The Jordan–Wigner solution of a cluster–Ising model in a field on a pentagon

Each site has a spin ½ with Pauli matrices X, Y, Z, and a string is a product of these. Enclose the lowest eigenvalue E₀ of
  (a) H = −X₁Z₂X₃ − X₂Z₃X₄ − X₃Z₄X₅ − X₁X₄Z₅ − Z₁X₂X₅ + X₁X₂ + X₂X₃ + X₃X₄ + X₄X₅ + X₁X₅ − 3Z₁ − 3Z₂ − 3Z₃ − 3Z₄ − 3Z₅
  (b) H = X₁Z₂X₃ + X₂Z₃X₄ + X₃Z₄X₅ + X₁X₄Z₅ + Z₁X₂X₅ − X₁X₂ − X₂X₃ − X₃X₄ − X₄X₅ − X₁X₅ − 3Z₁ − 3Z₂ − 3Z₃ − 3Z₄ − 3Z₅
  (c) H = X₁Z₂X₃ + X₂Z₃X₄ + X₃Z₄X₅ + X₁X₄Z₅ + Z₁X₂X₅ + 2X₁X₂ + 2X₂X₃ + 2X₃X₄ + 2X₄X₅ + 2X₁X₅ − Z₁ − Z₂ − Z₃ − Z₄ − Z₅

Bounds, including intermediate ones, are rounded outwards (lower ones down, upper ones up). Percentages come from the rounded numbers as printed.

(a) Let aⱼ = Z₁⋯Zⱼ₋₁Xⱼ and bⱼ = Z₁⋯Zⱼ₋₁Yⱼ, which all anticommute and square to 1. The parity Π = Z₁Z₂Z₃Z₄Z₅ commutes with H. Then X₁Z₂X₃ = ia₃b₁, X₂Z₃X₄ = ia₄b₂, X₃Z₄X₅ = ia₅b₃, X₁X₄Z₅ = −ia₁b₄Π, Z₁X₂X₅ = −ia₂b₅Π, X₁X₂ = ia₂b₁, X₂X₃ = ia₃b₂, X₃X₄ = ia₄b₃, X₄X₅ = ia₅b₄, X₁X₅ = −ia₁b₅Π, Z₁ = −ia₁b₁, Z₂ = −ia₂b₂, Z₃ = −ia₃b₃, Z₄ = −ia₄b₄, Z₅ = −ia₅b₅. So H = Σ Mⱼₖ iaⱼbₖ in each sector. Rotating the a's and the b's separately makes M diagonal, so the levels are Σ ±ε over its singular values ε. The level −Σε has Π = sign det M, and each change of a sign flips Π.

For Π = 1, M = [[3, 0, 0, 1, −1], [1, 3, 0, 0, 1], [−1, 1, 3, 0, 0], [0, −1, 1, 3, 0], [0, 0, −1, 1, 3]] and MMᵀ = [[11, 2, −3, 3, −2], [2, 11, 2, −3, 3], [−3, 2, 11, 2, −3], [3, −3, 2, 11, 2], [−2, 3, −3, 2, 11]], with characteristic polynomial x⁵ − 55x⁴ + 1145x³ − 10865x² + 42535x − 32761 = (x − 1)(x² − 27x + 181)². Its roots x = ε² give
  ε² = 1, so ε = 1
  ε² = 27/2 − √5/2, so 3.518 < ε < 3.519, twice
  ε² = 27/2 + √5/2, so 3.823 < ε < 3.824, twice
As det M = 181, no mode need be excited. The lowest level is at least −1 − 3.519 − 3.519 − 3.824 − 3.824 = −15.686 and at most −15.682.

For Π = −1, M = [[3, 0, 0, −1, 1], [1, 3, 0, 0, −1], [−1, 1, 3, 0, 0], [0, −1, 1, 3, 0], [0, 0, −1, 1, 3]] and MMᵀ = [[11, 2, −3, −3, 2], [2, 11, 2, −3, −3], [−3, 2, 11, 2, −3], [−3, −3, 2, 11, 2], [2, −3, −3, 2, 11]], with characteristic polynomial x⁵ − 55x⁴ + 1145x³ − 11225x² + 52015x − 91809 = (x − 9)(x² − 23x + 101)². Its roots x = ε² give
  ε² = 9, so ε = 3
  ε² = 23/2 − 5√5/2, so 2.431 < ε < 2.432, twice
  ε² = 23/2 + 5√5/2, so 4.134 < ε < 4.135, twice
As det M = 303, the lowest mode must be excited. The lowest level is at least −2.432 − 3 − 4.135 − 4.135 + 2.431 = −11.271 and at most −11.267.

So −15.686 ≤ E₀ ≤ −15.682, and the ground state has Π = 1. The term-by-term bound, −25, is 59% deeper than this lower bound.

(b) For Π = 1, M = [[3, 0, 0, −1, 1], [−1, 3, 0, 0, −1], [1, −1, 3, 0, 0], [0, 1, −1, 3, 0], [0, 0, 1, −1, 3]] and MMᵀ = [[11, −4, 3, −3, 4], [−4, 11, −4, 3, −3], [3, −4, 11, −4, 3], [−3, 3, −4, 11, −4], [4, −3, 3, −4, 11]], with characteristic polynomial x⁵ − 55x⁴ + 1085x³ − 10025x² + 44275x − 75625 = (x − 25)(x² − 15x + 55)². Its roots x = ε² give
  ε² = 25, so ε = 5
  ε² = 15/2 − √5/2, so 2.526 < ε < 2.527, twice
  ε² = 15/2 + √5/2, so 2.935 < ε < 2.936, twice
As det M = 275, no mode need be excited. The lowest level is at least −2.527 − 2.527 − 2.936 − 2.936 − 5 = −15.926 and at most −15.922.

For Π = −1, M = [[3, 0, 0, 1, −1], [−1, 3, 0, 0, 1], [1, −1, 3, 0, 0], [0, 1, −1, 3, 0], [0, 0, 1, −1, 3]] and MMᵀ = [[11, −4, 3, 3, −4], [−4, 11, −4, 3, 3], [3, −4, 11, −4, 3], [3, 3, −4, 11, −4], [−4, 3, 3, −4, 11]], with characteristic polynomial x⁵ − 55x⁴ + 1085x³ − 9305x² + 34435x − 45369 = (x − 9)(x² − 23x + 71)². Its roots x = ε² give
  ε² = 9, so ε = 3
  ε² = 23/2 − 7√5/2, so 1.916 < ε < 1.917, twice
  ε² = 23/2 + 7√5/2, so 4.396 < ε < 4.397, twice
As det M = 213, the lowest mode must be excited. The lowest level is at least −1.917 − 3 − 4.397 − 4.397 + 1.916 = −11.795 and at most −11.791.

So −15.926 ≤ E₀ ≤ −15.922, and the ground state has Π = 1. The term-by-term bound, −25, is 57% deeper than this lower bound.

(c) For Π = 1, M = [[1, 0, 0, −1, −2], [2, 1, 0, 0, −1], [1, 2, 1, 0, 0], [0, 1, 2, 1, 0], [0, 0, 1, 2, 1]] and MMᵀ = [[6, 4, 1, −1, −4], [4, 6, 4, 1, −1], [1, 4, 6, 4, 1], [−1, 1, 4, 6, 4], [−4, −1, 1, 4, 6]], with characteristic polynomial x⁵ − 30x⁴ + 275x³ − 750x² + 625x = x(x² − 15x + 25)². Its roots x = ε² give
  ε² = 0, so ε = 0
  ε² = 15/2 − 5√5/2, so 1.381 < ε < 1.382, twice
  ε² = 15/2 + 5√5/2, so 3.618 < ε < 3.619, twice
As det M = 0, a zero mode fixes the parity at no cost. The lowest level is at least −1.382 − 1.382 − 3.619 − 3.619 = −10.002 and at most −9.998.

For Π = −1, M = [[1, 0, 0, 1, 2], [2, 1, 0, 0, 1], [1, 2, 1, 0, 0], [0, 1, 2, 1, 0], [0, 0, 1, 2, 1]] and MMᵀ = [[6, 4, 1, 1, 4], [4, 6, 4, 1, 1], [1, 4, 6, 4, 1], [1, 1, 4, 6, 4], [4, 1, 1, 4, 6]], with characteristic polynomial x⁵ − 30x⁴ + 275x³ − 830x² + 225x − 16 = (x − 16)(x² − 7x + 1)². Its roots x = ε² give
  ε² = 16, so ε = 4
  ε² = 7/2 − 3√5/2, so 0.381 < ε < 0.382, twice
  ε² = 7/2 + 3√5/2, so 2.618 < ε < 2.619, twice
As det M = 4, the lowest mode must be excited. The lowest level is at least −0.382 − 2.619 − 2.619 − 4 + 0.381 = −9.239 and at most −9.235.

So −10.002 ≤ E₀ ≤ −9.998, and the ground state has Π = 1. The term-by-term bound, −20, is 100% deeper than this lower bound.